6 repelling beads joined by 15 springs

Classical beads a to f move in three dimensions. Each of the springs ab, ac, ad, ae, af, bc, bd, be, bf, cd, ce, cf, de, df, ef has the energy r²/2, and each of the 15 pairs of beads adds 1/r², r being their distance. Springs can cross. Enclose the lowest energy E₀.

Bounds are rounded outwards (lower ones down, upper ones up), and energies in other dimensions up. Unless stated otherwise, gaps come from the printed bounds.

For any w > 0, 1/r² ≥ m(w) − wr²/2 with m = √(2w), and equality at w = 2/r⁴. Giving each pair a weight w leaves Σ m(w) plus a quadratic form in the positions, with the matrix Ω = L − L(w), where L is the springs' graph Laplacian and L(w) that of the weights. So Ω ⪰ 0 proves E₀ ≥ Σ m(w).

Equal weights. The degrees are 5, 5, 5, 5, 5, 5, and det(λ − L) = λ(λ − 6)⁵. Its lowest nonzero root, 6, must cover the eigenvalue 6w of L(w), so w = 1 and E₀ ≥ 21.21.

Free weights. E is convex in the Gram matrix of the beads, so its minimum in 5 dimensions is easy to find, and its unrounded distances give the best w, here rounded down.
pairs | D | r | w | m | r in 3D
ab ac ad ae af bc bd be bf cd ce cf de df ef | 1 | 1.189 | 1 | 1.4142 | 1.11–1.57
Ω has the diagonal 0, 0, 0, 0, 0, 0, and exact elimination finds Ω = 0. So E₀ ≥ 21.21. Weights of 14 digits (<0.01 s) give 21.21, and with the best of 150 descents in 3D,
21.21 ≤ E₀ ≤ 22.05.

Relative to the upper bound, the gap is 3.8% with equal weights and 3.8% with free weights. The relaxed optimum spans 5 dimensions (numerically), with Σx² = 0.707, 0.707, 0.707, 0.707, 0.707 along its principal axes. The trial has Σx² = 1.22, 1.22, 1.22. Of the gap, from unrounded values, under 0.1% is the quadratic form Ω, and the tangents lose over 99.9%. The best energies found in 1D (36.75) and in 2D (24.50) obey the same bound.